Weighted cluster bounds for the Hubbard model on a chain with hexagons and six sites per cell at n = 1

Spin-½ electrons move on an infinite one-dimensional lattice with sites A, B, C, D, E and F in each cell. Each cell's bonds, with the far end's cell offset in brackets, are of three types:
  α: A–E, B–F
  β: B–D, C–E, C–B(1), D–E(1)
  γ: B–E
Coordination numbers are 1 for A and F, 4 for B and E, and 2 for C and D.

  H = −Σ_bonds t T_ij + Σ_sites (U/2) q_i²,

with T_ij = Σ_σ (c†_iσ c_jσ + h.c.) and q_i = n_i − 1. Here t = 1 and U = 2. There is n = 1 electron per site, and e is the ground-state energy per site. How well do clusters of 2 to 8 sites, and stars, bound e from below?

Bounds are rounded outwards (lower ones down, upper ones up), and levels are rounded down unless marked “about”. Unless stated otherwise, gaps and percentages come from the printed numbers.

Single bonds. Sharing each site's terms equally among its bonds writes H as a sum of two-site operators h.
  α, 2 per cell (1 = A, 2 = E): h = −T_12 + q_1² + 0.25 q_2². With N = 0 to 4 electrons the lowest levels are 1.25, 0.625 − 0.125√73 ≥ −0.4431, 0.625 − 0.125√281 ≥ −1.4704, 0.625 − 0.125√73 ≥ −0.4431 and 1.25.
  β, 4 per cell (1 = B, 2 = D): h = −T_12 + 0.25 q_1² + 0.5 q_2². The levels are 0.75, 0.375 − 0.125√65 ≥ −0.6328, 0.375 − 0.125√265 ≥ −1.6599, 0.375 − 0.125√65 ≥ −0.6328 and 0.75.
  γ, 1 per cell (1 = B, 2 = E): h = −T_12 + 0.25(q_1² + q_2²). The levels are 0.5, −0.75, 0.25 − 0.25√65 ≥ −1.7656, −0.75 and 0.5.
The minima add, so e ≥ [2 × (−1.4704) + 4 × (−1.6599) − 1.7656]/6 = −1.8910.

Stars. Give each site its own terms and half of each of its bonds. Its neighbours then enter through a single orbital 2, with hopping ½√(Σt²).
  A and F: Σt² = 1², so h = −0.5 T_12 + q_1², with lowest levels 1, 0.5 − 0.5√2 ≥ −0.2072, 0.5 − 0.5√5 ≥ −0.6181, 0.5 − 0.5√2 ≥ −0.2072 and 1 for N = 0 to 4.
  B and E: Σt² = 4 × 1², so h = −T_12 + q_1², with lowest levels 1, 0.5 − 0.5√5 ≥ −0.6181, 0.5 − 0.5√17 ≥ −1.5616, 0.5 − 0.5√5 ≥ −0.6181 and 1 for N = 0 to 4.
  C and D: Σt² = 2 × 1², so h = −√0.5 T_12 + q_1², with lowest levels 1, 0.5 − 0.5√3 ≥ −0.3661, −1, 0.5 − 0.5√3 ≥ −0.3661 and 1 for N = 0 to 4.
So e ≥ [2 × (−0.6181) + 2 × (−1.5616) + 2 × (−1.0000)]/6 = −1.0599.

Upper bounds come from trial states. Uncorrelated sites, filled at random so as to minimize just the on-site terms, have energy 0. A Hartree–Fock state in a doubled cell (local spins up to 0.38, hardly any net spin) gives e ≤ −0.7867. Matrix-product states of bond dimension 16, 40 and 100 give e ≤ −0.7888, −0.8137 and −0.8175. A gap is the distance from a lower bound to −0.8175, relative to the energy 0.8175 gained over the uncorrelated sites.

Anderson's clusters. Averaging a ground state over the lattice's symmetries keeps its energy and gives equivalent terms equal means. The equivalent sites are A ~ F, B ~ E and C ~ D. So if a cluster operator h has the same total coefficient, for each type of term, as one cell of H, then 6e = ⟨h⟩, which is at least the lowest level λ of h over all sectors of particle number and Sᶻ. Particle–hole symmetry makes a chemical potential unnecessary. A cluster's means refer to the lowest state of h, or to a mixture if there are several. Several clusters (I, II, …) may share h, and then their λ add. In equal sharing, each of them counts once for every symmetric copy that it has per cell. The table gives the lower bound on e when each total is shared equally, and when the shares are optimized. Sites are named by position, so B1 is site B of cell 1.
row | sites | shape | bonds | largest sector | equal weights | optimized | gap | seconds
(a) | A0 B0 E0; A0 C0 E0 | path; path | 1α 1γ; 1α 1β | 9 | −1.4692 | −1.4617 | 79% | <0.1
(b) | A0 B0 C0 E0 | star | 1α 1β 1γ | 36 | −1.2544 | −1.1908 | 46% | <0.1
(c) | A0 B0 C0 E0 F0 | tree | 2α 1β 1γ | 100 | −1.3758 | −1.1908 | 46% | 0.1
(d) | C0 B1 D1 E1 F1 | star | 1α 2β 1γ | 100 | −0.9610 | −0.8992 | 10% | <0.1
(e) | A0 B0 C0 D0 E0 F0 | tree | 2α 2β 1γ | 400 | −1.1892 | −1.1892 | 45% | <0.1
(f) | B0 D0 A1 B1 C1 E1 | tree | 1α 3β 1γ | 400 | −1.0541 | −0.8784 | 7.4% | 0.3
(g) | A0 B0 C0 D0 E0 B1 E1 | 6-ring, one dangling site | 1α 4β 2γ | 1225 | −1.1591 | −1.0502 | 28% | 1
(h) | B0 D0 A1 B1 C1 E1 B2 | tree | 1α 4β 1γ | 1225 | −1.1180 | −0.8715 | 6.6% | 0.7
(i) | A0 B0 C0 D0 E0 F0 B1 E1 | 6-ring, two dangling sites | 2α 4β 2γ | 4900 | −1.1110 | −1.0384 | 27% | 7
(j) | C0 D0 A1 B1 C1 D1 E1 F1 | tree | 2α 4β 1γ | 4900 | −0.8955 | −0.8955 | 9.5% | 1
With equal weights (c), (e), (f), (g), (h) and (i) each lose to some smaller cluster. Optimized, (f) with 6 sites beats every equal-weight row. At equal size, optimized (h) beats (g) and (j) beats (i) despite having fewer bonds.

Number the sites as listed, from 1. Row (a) has bonds α 13, γ 23 in I and α 13, β 23 in II. Its optimized weights round to
  h on I = −0.49 T_13 − T_23 + 0.73 q_1² + 0.02 q_2² + 0.74 q_3².
  h on II = −1.51 T_13 − 4 T_23 + 1.27 q_1² + 1.24 q_3² + 2 q_2².
With 0, 1, 2, … electrons the lowest levels are about 1.49, −0.14, −1.36, −1.795, −1.36, −0.14, 1.49 on I; 4.51, −1.36, −5.97, −6.974, −5.97, −1.36, 4.51 on II. The proved minima give e ≥ [−1.7955 − 6.9742]/6 ≥ −1.4617.

Row (d) has bonds α 25, β 12 23, γ 24. Its optimized weights round to
  h = −2 T_25 − 4(T_12 + T_23)/2 − T_24 + 2 q_5² + 2.06 q_2² − 0.06 q_4² + 2(q_1² + q_3²)/2.
The levels are about 6.00, 0.69, −3.53, −4.73, −5.393, −5.396, −5.393, −4.73, −3.53, 0.69, 6.00. The proved minimum gives e ≥ −5.3961/6 ≥ −0.8994. A separate certificate, not shown, has less rounded coefficients, and its own minimum over all particle numbers gives −0.8992.

Row (f) has bonds α 36, β 12 26 56, γ 46. Its optimized weights round to
  h = −2 T_36 − 0.3 T_12 − 2.07 T_26 − 1.63 T_56 − T_46 + 2 q_3² − 0.14 q_1² − 0.02 q_4² + 2.16 q_6² + 1.92 q_2² + 0.08 q_5².
The levels are about 6.00, 0.68, −3.50, −4.86, −5.237, −5.267, −5.270, −5.267, −5.237, −4.86, −3.50, 0.68, 6.00. The proved minimum gives e ≥ −5.2703/6 ≥ −0.8784.

Row (h) has bonds α 36, β 12 26 56 57, γ 46. In its certificate, h is the sum over rows of the coefficient times the average of the operators.
operators | equal share | mean at equal shares (uncertified) | optimized coefficient, rounded
T_ij on β bonds, total −4:
  T_12, T_57 | 1/2 | 1.80 | −0.35
  T_26, T_56 | 1/2 | 0.56 | −3.65
q_i² on B and E, total 2:
  q_1², q_7² | 1/2 | 0.34 | −0.18
  q_4² | 1/4 | 0.15 | 0.06
  q_6² | 1/4 | 0.42 | 2.12
The terms that leave no choice add −2 T_36 − T_46 + 2 q_3² + 2(q_2² + q_5²)/2.
The levels are about 6.00, 0.83, −3.22, −4.38, −5.10, −5.223, −5.230, −5.229, −5.230, −5.223, −5.10, −4.38, −3.22, 0.83, 6.00. The proved minimum gives e ≥ −5.2304/6 ≥ −0.8718. A separate certificate with less rounded coefficients gives −0.8715. Equal weights let ⟨T_12⟩ exceed ⟨T_26⟩ by 1.24, and the optimum brings both to about 1.07.

Reweighting (h) gains 0.2465, or 82% of its gap at equal weights. By the unrounded bounds of separate runs, reweighting only T_ij gives 70% of that gain and only q_i² gives 11%.

The gap 0.0540 of (h) splits among the terms of H by the difference of their uncertified means:
term | coefficient per site | mean in the bound | in the best trial state | part of the gap
T_ij on α bonds | −1/3 | 0.9701 | 1.0916 | −0.0405
T_ij on β bonds | −2/3 | 1.0704 | 0.9569 | 0.0757
T_ij on γ bonds | −1/6 | 0.7021 | 0.6379 | 0.0107
q_i² on A and F | 1/3 | 0.1662 | 0.1943 | 0.0094
q_i² on B and E | 1/3 | 0.4012 | 0.3967 | −0.0015
q_i² on C and D | 1/3 | 0.2804 | 0.2808 | 0.0001
These approximate parts add up to 0.0539.

Result: −0.8715 ≤ e ≤ −0.8175, a gap of 6.6%. The lower bound comes from the separate certificate for row (h). The best mean-field energy found, −0.7867, is too high by 0.0308 to 0.0848.